The mean radius and kinetic energy of a valence electron in Hellmann's pseudopotential, for l = 0

One particle moves in the 3D continuum with H = −½∇² + V, where V = −1/r + exp(−4r)/r. Its lowest state with angular momentum l = 0 is ψ, with energy E₀. Enclose the mean radius ⟨r⟩ and the kinetic energy ⟨T⟩, using trial functions that are exp(−κr) times a polynomial of n terms. Bounds are rounded outwards. Widths are taken from the printed bounds; other table entries, intermediate steps and diagnostics use unrounded values.

The bound τ is rounded up, except where it multiplies another number. The table's energies E and the margin after “within” are rounded up too.

The core term is positive, so V ≥ −1/r, and the second l = 0 level is at least that Coulomb problem's, β = −1/8.

Take the radial trial function φ = (1 + r)g, with g = exp(−6r/5). Averages over the density g²r² are [rᵏ exp(−μr)] = (864/125)(k + 2)!/(12/5 + μ)^(k + 3). Hφ = hg, with h = −4/(5r) + 17/25 − 18r/25 + (1/r + 1) exp(−4r). The squared norm is 1 + 5/2 + 25/12 = 67/12, while [(1 + r)h] = −24/25 − 3/25 − 1/20 − 3/2 + 27/160 + 27/256 + 405/16384 = −954803/409600 ≈ −2.33106 and [h²] ≈ 1.00440. So E ≈ −0.41750, which before rounding leaves the variance σ² ≈ 0.0055834. By Temple and Eckart, φ's angle to ψ has tan θ ≤ τ = σ/(β − E) = 0.074722/0.29250 ≈ 0.2555.

A small angle alone does not bound an unbounded A. But expanding ⟨ψ|A|φ⟩ about either state shows that their means differ by at most τ(Δ + Δ_ψ), where Δ and Δ_ψ are the standard deviations of A in φ and ψ. For A = r, φ has ⟨A⟩ = 1405/804 ≈ 1.748 and ⟨A²⟩ = 2075/536, so Δ = 0.9041. The gap limits ψ's spread: Aψ's excited part has the energy ½⟨A′²⟩, so Δ_ψ² ≤ ⟨A′²⟩/(2(β − E)) ≤ 1.308². So ⟨A⟩ ≤ 1.748 + 0.2555×(0.9041 + 1.308) ≈ 2.32. From below, A ≥ 0 is enough (Weinhold): ⟨A⟩ ≥ ⟨ψ|A|φ⟩²/1.748 ≥ (1.748 − 0.2555×0.9041)²/(1.748(1 + τ²)) ≈ 1.235.

Take A = T. For l = 0, the kinetic energy T obeys T/2 − 1/r ≥ −1, so T ≤ 2(H + 1). The error δ = φ − ψ cos θ has ‖δ‖² ≤ τ²/(1 + τ²) = 0.0613 and, by Temple, ⟨δ|H − E₀|δ⟩ = E − E₀ ≤ σ²/(β − E) = 0.0191. So ⟨δ|T|δ⟩ ≤ 2(0.0191 + 0.0613×0.5825) ≈ 0.110. In φ, ⟨A⟩ = 546/1675 ≈ 0.3260, and since √⟨A⟩ is a norm, cos θ √⟨A⟩ in ψ is within 0.331 of 0.5709. That gives [0.057, 0.867].

Each row takes the round κ with the least τ, in a range set by a numerical estimate of ⟨r⟩, with round coefficients up to n = 2 and Ritz vectors beyond, all evaluated in exact rationals. The times leave out the search:
n | κ | ms | E | σ | τ | ⟨r⟩ in φ | in ψ | ⟨T⟩ in φ | in ψ
1 | 3/5 | 0.4 | −0.388047 | 0.181 | 0.690 | 2.500 | [0.61, 4.45] | 0.1800 | [0.00, 2.23]
2 | 6/5 | 0.8 | −0.417503 | 0.0747 | 0.256 | 1.748 | [1.23, 2.32] | 0.3260 | [0.057, 0.867]
3 | no smaller τ found | – | – | – | – | – | – | – | –
4 | 7/5 | 3 | −0.419102 | 0.0163 | 0.0556 | 1.775 | [1.66, 1.91] | 0.3300 | [0.251, 0.422]
6 | 3/2 | 5 | −0.419139 | 0.00140 | 0.00477 | 1.779 | [1.769, 1.791] | 0.3293 | [0.322, 0.337]
8 | 7/5 | 9 | −0.419140 | 0.000879 | 0.00299 | 1.779 | [1.773, 1.787] | 0.3293 | [0.3248, 0.3339]
12 | 7/4 | 15 | −0.419140 | 0.000562 | 0.00191 | 1.7794 | [1.7756, 1.7838] | 0.3293 | [0.3264, 0.3323]

The last intervals are 0.46% and 1.8% of their middles wide. Finite differences (uncertified) give ⟨r⟩ = 1.779 and ⟨T⟩ = 0.3293, and the rest of the spectrum from −0.115, so β keeps 97% of the gap. The worked φ's true tan θ is 0.043, against 0.26. For ⟨r⟩, the true Δ_ψ is 0.979, against the last row's bound of 1.31.